How few T2′ squares a good lower bound needs

Example 1: the nitrite ion, in 6-31G

The nitrite ion (NO₂⁻, SMILES O=N[O-], with its heavy atoms numbered from the left). Its nuclei are fixed at these points, in Å:
O1 0 −1.086 0.201
N 0 0 −0.46
O3 0 1.086 0.201
We keep 18 electrons in 24 localized RHF/6-31G orbitals, and freeze 6 core electrons. Filled in Hartree–Fock: 1 = s(O1), 2 = p(O1), 3 = σ(O1–N), 4 = πx(O1–N), 5 = sp(N), 6 = σ(N–O3), 7 = πx(N–O3), 8 = s(O3), 9 = p(O3). Empty: 10 = σ*(O1–N), 11 = πx*(O1–N–O3), 12 = σ*(N–O3). Outer (empty, and beyond the valence shells): 13–16 = s, px, py, pz on O1; 17–20 = s, px, py, pz on N; 21–24 = s, px, py, pz on O3.

H is the Hamiltonian in these orbitals, defined by its integrals rounded to doubles, and E₀ is its lowest singlet energy, in this finite basis and not the continuum. Energies are in millihartree, measured from the Hartree–Fock energy, rounded to −203.96571 hartree. Hartree–Fock means the solution that our iterations reach, which need not be the lowest. Bounds are proved, rounding errors included, and other numbers are only computed. The bounds are rounded outwards, and the windows between them come from the printed numbers, as do percentages. A solve can stop short of its optimum, usually by under 0.1 millihartree, so two solves of the same program can differ slightly.

A lower bound L comes from a semidefinite program that writes H − L as a sum of squares, plus terms that vanish at this electron number and spin. The P, Q and G conditions supply the squares O†O in which O is a sum of terms a_p a_q (P), of terms a†_p a†_q (Q), or of terms a†_p a_q and a constant (G). The T2′ condition supplies (C + u)†(C + u) + (C + v)(C + v)†, whose three-body parts cancel. Here C is a sum of cubic terms a†_p a_q a_r, and u and v are sums of single annihilators. We use the doublet part of T2′, in which C has spin ½ and is a sum of terms E_pq a_r, where E_pq = a†_p↑ a_q↑ + a†_p↓ a_q↓. The dual program minimizes the energy over one- and two-electron density matrices that give the vanishing terms a zero mean and no allowed square a negative one. No real state need have these relaxed density matrices. A square's mean is a quadratic form in its coefficients, so each condition says that this form's matrix has no negative eigenvalue. To write it, we normal-order the terms with respect to Hartree–Fock, and count distinct products of spin-orbital operators as orthonormal.

An upper bound comes from a trial state, for which we try two or more choices of orbitals and starting point, suggested by a rough solve with T2′, and keep the most promising. Apart from the bound, we compute the state's second-order perturbation correction, from a random sample of its terms if there are too many to sum.

A selected-CI trial state of about 2 million determinants in localized orbitals gives E₀ ≤ −386.5, and second-order perturbation theory would lower its energy by 2.7. P, Q and G give E₀ ≥ −489.6, so the window between the bounds is 103.1 wide.

With T2′ in full, E₀ ≥ −393.6, a window of 7.1. The certificate isn't unique, since a conserved quantity such as N̂ times an annihilator can be moved between C and u and v. We move all of those out of C, which makes its coefficients traceless. We count a doublet of squares as one, and call the sum of its squared coefficients its weight. The certificate then has 24 orthogonal T2′ squares that weigh over 1 millihartree, and their weights are 3900, 3700, 2700, 2400, 2300, 2300, 2300, 2200, 2100, 1900, 1900, 1800, 1400, 1200, 1100, 1100, 900, 890, 750, 700, 570, 270, 190 and 130. That count can be set by how many squares our solver starts with (one for each orbital and four more), and need not be what the optimum requires.

A solver that stores the squares themselves pays for each one, so we now limit their number, and leave P, Q and G unlimited. The problem is no longer convex, so these bounds are proved but may not be the best at each rank. Each new square starts from a lowest eigenvector of the whole T2′ matrix at the present relaxed density matrices, and then all the squares are optimized again. We try the ranks 1 to 6, 8, 10 and 13, and stop early if we have 98.5% of the gain of T2′ in full. Eigenvalues are in thousandths. We rotate the squares among themselves so that their u and v are concentrated on few orbitals, and show their largest coefficients, in √hartree, for annihilators of spin up and with the doublet's whole weight. We show them up to rank 6, and at the last rank. E(p,q) is E_pq.

Rank 1. The lowest eigenvalues beforehand are −33.7, −33.1, −32.0, −31.8 and −30.8.
Square 1 weighs 3500 and is led by sp(N): v = 0.62 a5 + 0.43 a6 + 0.41 a3 + …, u = 0.50 a12 − 0.35 a10 + …, C = 0.29 E(8,8) a8 + 0.28 E(1,1) a1 + 0.11 E(3,1) a1 + …
This gives E₀ ≥ −467.9, a window of 81.4, and gains 21.7.

Rank 2. The lowest eigenvalues beforehand are −27.6, −27.2, −26.7, −23.2 and −22.8.
Square 1 weighs 3600 and is led by σ(N–O3): v = 1.04 a6 + 0.34 a5 + 0.27 a8 + …, u = 0.78 a12 + …, C = 0.15 E(12,6) a23 − 0.13 E(12,6) a21 + 0.13 E(23,8) a21 + …
Square 2 weighs 3400 and is led by σ(O1–N): v = 1.01 a3 + 0.27 a5 + 0.21 a1 + …, u = 0.80 a10 + …, C = −0.21 E(1,1) a1 + 0.12 E(10,3) a19 + 0.11 E(1,1) a19 + …
This gives E₀ ≥ −448.9, a window of 62.4, and gains 19.0.

Rank 3. The lowest eigenvalues beforehand are −26.6, −25.5, −23.2, −19.9 and −16.3.
Square 1 weighs 3500 and is led by σ(N–O3): v = 1.05 a6 + 0.31 a5 + 0.28 a8 + …, u = 0.82 a12 + …, C = 0.15 E(12,6) a23 − 0.13 E(5,5) a5 + 0.13 E(8,8) a8 + …
Square 2 weighs 3300 and is led by σ(O1–N): v = 1.05 a3 + 0.25 a1 + 0.25 a5 + …, u = 0.82 a10 + …, C = 0.12 E(10,3) a19 + 0.10 E(1,1) a19 + 0.09 E(2,2) a19 + …
Square 3 weighs 2400: v = 0.47 a4 + 0.43 a7 + …, u = 0.27 a11 − 0.12 a14 + …, C = −0.23 E(18,5) a17 + 0.15 E(5,5) a11 + 0.13 E(18,5) a20 + …
This gives E₀ ≥ −438.5, a window of 52.0, and gains 10.4.

Rank 4. The lowest eigenvalues beforehand are −18.1, −15.6, −13.2, −12.5 and −11.5.
Square 1 weighs 3800 and is led by σ(N–O3): v = 1.14 a6 + 0.45 a8 + …, u = 0.51 a21 + 0.47 a13 − 0.46 a23 + …, C = 0.09 E(8,8) a12 − 0.09 E(8,8) a21 + 0.08 E(23,8) a21 + …
Square 2 weighs 3500: v = 0.48 a4 + 0.38 a7 + …, u = 0.19 a11 + …, C = −0.17 E(18,5) a17 + 0.17 E(5,5) a11 − 0.17 E(4,1) a14 + …
Square 3 weighs 3200 and is led by σ(O1–N): v = 1.07 a3 + 0.33 a1 + …, u = 0.80 a10 + 0.22 a13 + …, C = 0.10 E(1,1) a19 + 0.09 E(1,1) a3 + 0.09 E(10,3) a19 + …
Square 4 weighs 2500 and is led by σ*(N–O3): v = 0.59 a8 − 0.46 a5 + 0.23 a1 + …, u = 0.83 a12 + …, C = 0.10 E(8,8) a8 + 0.09 E(6,6) a12 + 0.08 E(21,21) a8 + …
This gives E₀ ≥ −428.5, a window of 42.0, and gains 10.0.

Rank 5. The lowest eigenvalues beforehand are −14.8, −12.3, −11.3, −9.6 and −7.4.
Square 1 weighs 4200: v = 0.58 a4 + 0.12 a7 + …, u = 0.18 a18 + …, C = −0.21 E(1,1) a11 + 0.18 E(22,7) a22 − 0.18 E(2,1) a16 + …
Square 2 weighs 3800 and is led by σ(N–O3): v = 1.18 a6 + 0.51 a8 + …, u = 0.63 a21 − 0.58 a23 + 0.48 a17 + …, C = 0.08 E(8,8) a12 + 0.08 E(9,9) a12 − 0.08 E(6,12) a12 + …
Square 3 weighs 3200 and is led by πx(N–O3): v = 0.64 a7 + 0.18 a4 + …, u = 0.26 a18 + 0.21 a22 + …, C = −0.25 E(8,8) a11 − 0.18 E(21,21) a11 − 0.18 E(22,9) a24 + …
Square 4 weighs 3000 and is led by σ(O1–N): v = 1.09 a3 + 0.25 a1 + …, u = 0.77 a10 + …, C = 0.09 E(10,3) a19 − 0.09 E(13,10) a13 − 0.09 E(13,13) a10 + …
Square 5 weighs 2400 and is led by σ*(N–O3): v = 0.58 a8 − 0.52 a5 + 0.18 a1 + …, u = 0.81 a12 + …, C = −0.08 E(21,9) a24 + 0.08 E(6,6) a12 + 0.08 E(23,8) a21 + …
This gives E₀ ≥ −421.7, a window of 35.2, and gains 6.8.

Rank 6. The lowest eigenvalues beforehand are −10.5, −7.7, −6.4, −6.1 and −5.8.
Square 1 weighs 4700: v = 0.39 a4 − 0.26 a7 + 0.09 a1 + …, u = −0.09 a13 + …, C = −0.22 E(1,1) a11 − 0.21 E(2,1) a16 − 0.21 E(4,1) a14 + …
Square 2 weighs 3900 and is led by σ(N–O3): v = 1.21 a6 + 0.45 a8 + …, u = 0.78 a21 − 0.63 a23 + 0.50 a17 + …, C = 0.08 E(9,9) a12 − 0.08 E(6,12) a12 + 0.07 E(24,24) a12 + …
Square 3 weighs 3000 and is led by σ(O1–N): v = 1.10 a3 + 0.27 a1 + 0.24 a5 + …, u = 0.76 a10 − 0.24 a19 + …, C = −0.08 E(13,10) a13 − 0.07 E(13,13) a10 + 0.07 E(15,16) a2 + …
Square 4 weighs 2400 and is led by outer px(N): v = 0.61 a7 + 0.50 a4 + …, u = 0.77 a18 + 0.31 a22 + …, C = 0.14 E(5,5) a11 + 0.11 E(18,18) a11 − 0.11 E(8,8) a11 + …
Square 5 weighs 2400 and is led by s(O3): v = 0.86 a8 + …, u = 0.83 a12 − 0.27 a23 + …, C = −0.12 E(21,9) a24 − 0.10 E(24,23) a9 + 0.08 E(6,6) a12 + …
Square 6 weighs 2400 and is led by outer py(N): v = 0.68 a5 − 0.27 a1 + …, u = 0.83 a19 − 0.29 a20 + 0.28 a21 + …, C = −0.09 E(17,5) a17 + 0.08 E(20,5) a17 − 0.07 E(5,5) a5 + …
This gives E₀ ≥ −416.1, a window of 29.6, and gains 5.6.

Rank 8. The lowest eigenvalues beforehand are −7.2, −5.7, −5.5, −4.9 and −4.5.
This gives E₀ ≥ −408.7, a window of 22.2, and gains 7.4.

Rank 10. The lowest eigenvalues beforehand are −5.1, −3.5, −3.3, −3.1 and −3.0.
This gives E₀ ≥ −403.6, a window of 17.1, and gains 5.1.

Rank 13. The lowest eigenvalues beforehand are −2.7, −2.6, −2.3, −2.3 and −1.9.
Square 1 weighs 4500 and is led by outer s(O1): v = 0.97 a1 + 0.74 a3 + …, u = 1.61 a13 + …, C = −0.09 E(15,15) a1 − 0.08 E(1,1) a1 − 0.07 E(16,16) a1 + …
Square 2 weighs 4500 and is led by outer s(O3): v = 0.99 a8 + 0.76 a6 + …, u = 1.60 a21 + …, C = −0.09 E(23,23) a8 − 0.08 E(8,8) a8 − 0.07 E(24,24) a8 + …
Square 3 weighs 3100 and is led by outer py(O1): v = 0.79 a3 + …, u = 1.35 a15 + …, C = −0.06 E(14,14) a10 + 0.06 E(1,1) a1 − 0.06 E(1,1) a10 + …
Square 4 weighs 3000 and is led by outer py(O3): v = −0.77 a6 − 0.28 a5 + …, u = 1.32 a23 − 0.27 a19 + …, C = −0.07 E(21,23) a8 − 0.07 E(8,8) a8 − 0.06 E(22,22) a12 + …
Square 5 weighs 2700 and is led by outer pz(N): v = −0.47 a5 + 0.43 a6 + 0.41 a3 + …, u = 0.87 a20 + 0.85 a17 + …, C = −0.10 E(20,5) a17 + 0.06 E(18,18) a5 + 0.06 E(17,5) a17 + …
Square 6 weighs 2700 and is led by outer pz(O1): v = 0.42 a2 − 0.37 a3 + …, u = 1.33 a16 + …, C = −0.10 E(16,16) a2 − 0.08 E(2,2) a2 − 0.07 E(1,1) a2 + …
Square 7 weighs 2600 and is led by outer pz(O3): v = 0.42 a9 − 0.33 a6 + …, u = 1.34 a24 + …, C = −0.09 E(24,24) a9 − 0.08 E(9,9) a9 − 0.07 E(8,8) a9 + …
Square 8 weighs 2300 and is led by outer px(N): v = 0.56 a4 + 0.55 a7 + …, u = 1.07 a18 + …, C = 0.13 E(5,5) a11 + 0.11 E(17,17) a11 + 0.10 E(18,18) a11 + …
Square 9 weighs 2200 and is led by outer px(O3): u = 1.40 a22 + …, C = −0.07 E(22,22) a7 − 0.06 E(8,8) a7 + 0.05 E(22,7) a7 + …
Square 10 weighs 2200 and is led by outer px(O1): u = 1.40 a14 + …, C = −0.07 E(14,14) a4 − 0.06 E(1,1) a4 + 0.05 E(14,4) a4 + …
Square 11 weighs 1600 and is led by σ*(N–O3): v = −0.25 a5 − 0.24 a6 + 0.18 a8 + …, u = 0.85 a12 − 0.44 a19 + …, C = 0.08 E(6,6) a12 + 0.08 E(8,8) a8 − 0.07 E(8,8) a6 + …
Square 12 weighs 1600 and is led by σ*(O1–N): v = 0.23 a5 + 0.22 a3 − 0.18 a1 + …, u = 0.86 a10 − 0.29 a19 + …, C = 0.08 E(3,3) a10 − 0.08 E(1,1) a1 + 0.07 E(1,1) a3 + …
Square 13 weighs 1400 and is led by πx(N–O3): v = 0.38 a7 − 0.37 a4 + …, C = −0.19 E(8,8) a11 + 0.19 E(1,1) a11 − 0.16 E(9,9) a11 + …
This gives E₀ ≥ −397.5, a window of 11.0, and gains 6.1.

Of the 96.0 that T2′ can gain, rank 1 gets 23%, rank 5 gets 71% and rank 13 gets 96%.

Example 2: fulminic acid with its C–N bond stretched to 1.85 Å, in 6-31G

The definitions and methods carry over from above, with every symbol now referring to this example.

Fulminic acid (CHNO, SMILES C#[N+][O-]), with its C–N bond stretched from 1.15 to 1.85 Å. Its nuclei are fixed at these points, in Å:
C 0 0 1.642
N 0 0 −0.208
O 0 0 −1.386
H 0 0 2.685
We keep 16 electrons in 26 localized RHF/6-31G orbitals, and freeze 6 core electrons. Filled in Hartree–Fock: 1 = σ(C–N), 2 = πx(C–N), 3 = πy(C–N), 4 = σ(C–H), 5 = σ(N–O), 6 = πx(N–O), 7 = πy(N–O), 8 = s(O). Empty: 9 = σ*(C–N), 10 = πx*(C–N–O), 11 = πy*(C–N–O), 12 = σ*(C–H), 13 = σ*(N–O). Outer (empty, and beyond the valence shells): 14–17 = s, px, py, pz on C; 18–21 = s, px, py, pz on N; 22–25 = s, px, py, pz on O; 26 = s on H.

Energies are in millihartree, measured from the Hartree–Fock energy, rounded to −167.13671 hartree.

A selected-CI trial state of about 1 million determinants in natural orbitals gives E₀ ≤ −515.9, and second-order perturbation theory would lower its energy by 11.7. P, Q and G give E₀ ≥ −679.5, so the window between the bounds is 163.6 wide.

With T2′ in full, E₀ ≥ −549.2, a window of 33.3. The certificate then has 30 orthogonal T2′ squares that weigh over 1 millihartree, and their weights are 3900, 2800, 2200, 2200, 2200, 2100, 2100, 1900, 1700, 1700, 1700, 1500, 1300, 1300, 1100, 1100, 950, 880, 790, 780, 780, 700, 520, 520, 220, 210, 150, 150, 130 and 110.

Rank 1. The lowest eigenvalues beforehand are −91.9, −91.9, −86.3, −86.3 and −72.7.
Square 1 weighs 7500: v = 0.12 a1 − 0.06 a4 + 0.04 a5 + …, u = −0.04 a13 − 0.04 a12 + …, C = −0.54 E(8,8) a8 + 0.51 E(4,4) a4 + 0.46 E(12,12) a4 + …
This gives E₀ ≥ −647.0, a window of 131.1, and gains 32.5.

Rank 2. The lowest eigenvalues beforehand are −73.9, −70.6, −61.9, −58.3 and −50.8.
Square 1 weighs 6600: v = 0.07 a4 − 0.06 a5 + 0.03 a14 + …, u = 0.06 a12 − 0.03 a21 + …, C = −0.43 E(12,12) a4 + 0.43 E(8,8) a8 − 0.42 E(4,4) a4 + …
Square 2 weighs 3000 and is led by σ(C–N): v = 0.73 a1 + …, u = −0.71 a13 − 0.15 a9 + …, C = −0.17 E(8,8) a8 + 0.10 E(13,5) a25 + 0.10 E(25,8) a22 + …
This gives E₀ ≥ −625.9, a window of 110.0, and gains 21.1.

Rank 3. The lowest eigenvalues beforehand are −58.3, −54.3, −46.8, −46.4 and −42.8.
Square 1 weighs 6300: v = 0.10 a4 − 0.06 a5 + 0.03 a14 + …, u = 0.06 a12 + 0.04 a9 + …, C = −0.41 E(12,12) a4 + 0.39 E(8,8) a8 − 0.38 E(4,4) a4 + …
Square 2 weighs 3000 and is led by σ(C–N): v = 0.74 a1 + …, u = −0.71 a13 + …, C = −0.12 E(8,8) a8 + 0.10 E(13,5) a25 + 0.10 E(22,8) a25 + …
Square 3 weighs 2700: v = −0.06 a11 + …, u = 0.27 a11 − 0.13 a10 + …, C = 0.23 E(8,7) a8 + 0.20 E(14,3) a14 + 0.20 E(4,3) a4 + …
This gives E₀ ≥ −616.6, a window of 100.7, and gains 9.3.

Rank 4. The lowest eigenvalues beforehand are −47.2, −37.1, −36.9, −33.3 and −32.2.
Square 1 weighs 5500: v = 0.11 a4 − 0.05 a8 + …, u = 0.05 a9 + 0.05 a12 + 0.04 a20 + …, C = −0.33 E(12,12) a4 + 0.29 E(8,8) a8 − 0.28 E(12,4) a12 + …
Square 2 weighs 3900: v = 0.15 a6 + 0.13 a2 − 0.07 a10 + …, u = 0.21 a10 − 0.10 a11 + …, C = −0.35 E(4,4) a4 − 0.22 E(12,12) a4 − 0.19 E(8,7) a8 + …
Square 3 weighs 2900 and is led by σ(N–O): v = 0.94 a5 + 0.26 a1 + …, u = −0.78 a13 + 0.20 a22 + …, C = −0.12 E(13,5) a21 + 0.10 E(8,8) a21 + 0.09 E(22,8) a25 + …
Square 4 weighs 2800 and is led by σ(C–N): v = 0.74 a1 + …, u = −0.31 a13 + …, C = −0.12 E(12,4) a14 + 0.10 E(25,8) a22 + 0.10 E(8,8) a22 + …
This gives E₀ ≥ −603.1, a window of 87.2, and gains 13.5.

Rank 5. The lowest eigenvalues beforehand are −42.3, −33.4, −32.5, −29.4 and −27.6.
Square 1 weighs 5300: v = 0.20 a4 − 0.04 a8 + …, u = 0.04 a13 + …, C = 0.27 E(12,12) a12 + 0.25 E(22,8) a22 − 0.22 E(14,12) a12 + …
Square 2 weighs 3800: v = 0.28 a6 + 0.21 a2 − 0.07 a10 + …, u = 0.24 a10 − 0.06 a15 + …, C = −0.29 E(4,4) a4 − 0.20 E(8,8) a8 − 0.20 E(12,12) a4 + …
Square 3 weighs 3000 and is led by σ(N–O): v = 1.00 a5 + 0.27 a1 + …, u = −0.76 a13 + 0.21 a22 + …, C = −0.14 E(13,5) a21 + 0.11 E(8,8) a21 + 0.09 E(25,22) a8 + …
Square 4 weighs 2700 and is led by σ(C–N): v = 0.74 a1 + …, u = −0.34 a13 + 0.28 a12 − 0.27 a9 + 0.19 a14 + …, C = −0.13 E(12,4) a14 + 0.12 E(8,8) a22 + 0.12 E(4,4) a4 + …
Square 5 weighs 2500: v = 0.31 a7 + 0.23 a3 − 0.07 a11 + …, u = 0.26 a11 − 0.07 a16 + …, C = −0.18 E(20,1) a18 + 0.17 E(4,4) a4 − 0.14 E(20,3) a20 + …
This gives E₀ ≥ −593.5, a window of 77.6, and gains 9.6.

Rank 6. The lowest eigenvalues beforehand are −40.4, −38.1, −35.3, −33.1 and −27.9.
Square 1 weighs 5000: v = 0.05 a8 + …, u = 0.08 a21 + 0.07 a11 − 0.06 a12 + 0.05 a10 + …, C = −0.26 E(22,8) a22 − 0.25 E(8,8) a8 − 0.22 E(25,25) a8 + …
Square 2 weighs 3300: v = 0.37 a6 + 0.26 a2 + …, u = 0.22 a10 + …, C = −0.22 E(8,8) a8 + 0.18 E(22,8) a25 + 0.18 E(24,7) a22 + …
Square 3 weighs 2800 and is led by σ(N–O): v = 1.04 a5 + 0.25 a1 + …, u = −0.83 a13 + …, C = −0.11 E(13,5) a21 + 0.09 E(25,22) a8 − 0.09 E(8,8) a8 + …
Square 4 weighs 2700 and is led by σ(C–N): v = 0.76 a1 + …, u = 0.21 a12 − 0.20 a13 − 0.20 a9 + 0.17 a14 + …, C = −0.12 E(12,4) a14 + 0.12 E(25,8) a22 + 0.12 E(8,8) a22 + …
Square 5 weighs 2400 and is led by σ(C–H): v = 0.79 a4 + …, u = −0.53 a12 + 0.32 a21 − 0.24 a26 + 0.17 a9 + …, C = 0.18 E(12,4) a26 + 0.14 E(12,4) a12 + 0.12 E(26,12) a26 + …
Square 6 weighs 2400: v = 0.38 a7 + 0.27 a3 + …, u = 0.22 a11 + …, C = −0.16 E(20,1) a18 + 0.15 E(8,6) a8 + 0.14 E(23,6) a22 + …
This gives E₀ ≥ −585.5, a window of 69.6, and gains 8.0.

Rank 8. The lowest eigenvalues beforehand are −39.8, −31.8, −26.7, −26.3 and −21.9.
This gives E₀ ≥ −574.7, a window of 58.8, and gains 10.8.

Rank 10. The lowest eigenvalues beforehand are −34.5, −33.6, −16.8, −16.3 and −8.0.
This gives E₀ ≥ −570.2, a window of 54.3, and gains 4.5.

Rank 13. The lowest eigenvalues beforehand are −8.5, −6.1, −5.7, −5.5 and −4.9.
Square 1 weighs 3800 and is led by σ(N–O): v = 1.06 a5 + 0.64 a8 + …, u = 0.97 a24 + 0.94 a22 + …, C = −0.06 E(8,8) a8 − 0.05 E(5,13) a13 − 0.05 E(5,5) a5 + …
Square 2 weighs 3300: v = 0.05 a6 − 0.05 a2 + 0.04 a7 + …, u = 0.04 a25 + 0.03 a9 + …, C = 0.20 E(13,5) a25 − 0.16 E(24,8) a22 − 0.15 E(14,12) a12 + …
Square 3 weighs 3000: v = 0.05 a3 + …, u = 0.05 a14 + 0.04 a12 + 0.04 a26 + 0.03 a21 + …, C = 0.18 E(13,25) a8 − 0.16 E(16,16) a4 + 0.16 E(26,12) a26 + …
Square 4 weighs 2800: v = 0.08 a8 + …, u = 0.33 a21 − 0.30 a12 + 0.12 a9 − 0.10 a17 + …, C = 0.22 E(22,25) a8 − 0.17 E(25,25) a8 − 0.17 E(8,8) a8 + …
Square 5 weighs 2700 and is led by outer s(N): v = 0.46 a1 + 0.43 a5 − 0.42 a8 + …, u = 1.05 a18 + 0.60 a21 + …, C = 0.06 E(1,1) a9 − 0.06 E(22,25) a8 + 0.05 E(24,24) a8 + …
Square 6 weighs 2000 and is led by outer py(N): v = 0.50 a7 + 0.29 a3 + …, u = 1.08 a20 + …, C = 0.07 E(20,20) a11 + 0.07 E(1,1) a11 + 0.06 E(18,18) a11 + …
Square 7 weighs 2000 and is led by outer px(N): v = 0.49 a6 + 0.29 a2 + …, u = 1.08 a19 + 0.22 a15 + …, C = 0.07 E(19,19) a10 + 0.07 E(1,1) a10 + 0.07 E(18,18) a10 + …
Square 8 weighs 2000 and is led by outer px(O): u = 1.27 a23 + …, C = 0.05 E(23,6) a6 − 0.05 E(8,8) a6 − 0.05 E(23,23) a6 + …
Square 9 weighs 1900 and is led by σ(C–H): v = 0.79 a4 + …, u = −0.46 a12 − 0.27 a26 + …, C = 0.12 E(17,4) a26 + 0.11 E(26,12) a26 + 0.11 E(14,4) a26 + …
Square 10 weighs 1900 and is led by σ(C–N): v = 0.68 a1 + …, u = 0.31 a14 + 0.27 a12 − 0.24 a17 − 0.22 a9 + …, C = −0.10 E(9,9) a9 + 0.10 E(26,4) a26 − 0.10 E(26,12) a26 + …
Square 11 weighs 1800 and is led by σ*(N–O): u = 0.94 a13 + 0.23 a9 + 0.20 a21 + 0.19 a25 + …, C = 0.11 E(25,25) a8 + 0.09 E(8,8) a8 + 0.08 E(5,5) a13 + …
Square 12 weighs 1400: v = −0.08 a11 + …, u = 0.31 a11 − 0.17 a16 + …, C = 0.16 E(14,3) a14 + 0.13 E(16,3) a16 + 0.11 E(12,12) a16 + …
Square 13 weighs 1400: v = −0.08 a10 + …, u = 0.32 a10 − 0.20 a15 + …, C = 0.13 E(14,2) a14 + 0.12 E(15,2) a15 + 0.11 E(12,12) a15 + …
This gives E₀ ≥ −561.5, a window of 45.6, and gains 8.7.

Of the 130.3 that T2′ can gain, rank 1 gets 25%, rank 6 gets 72% and rank 13 gets 91%.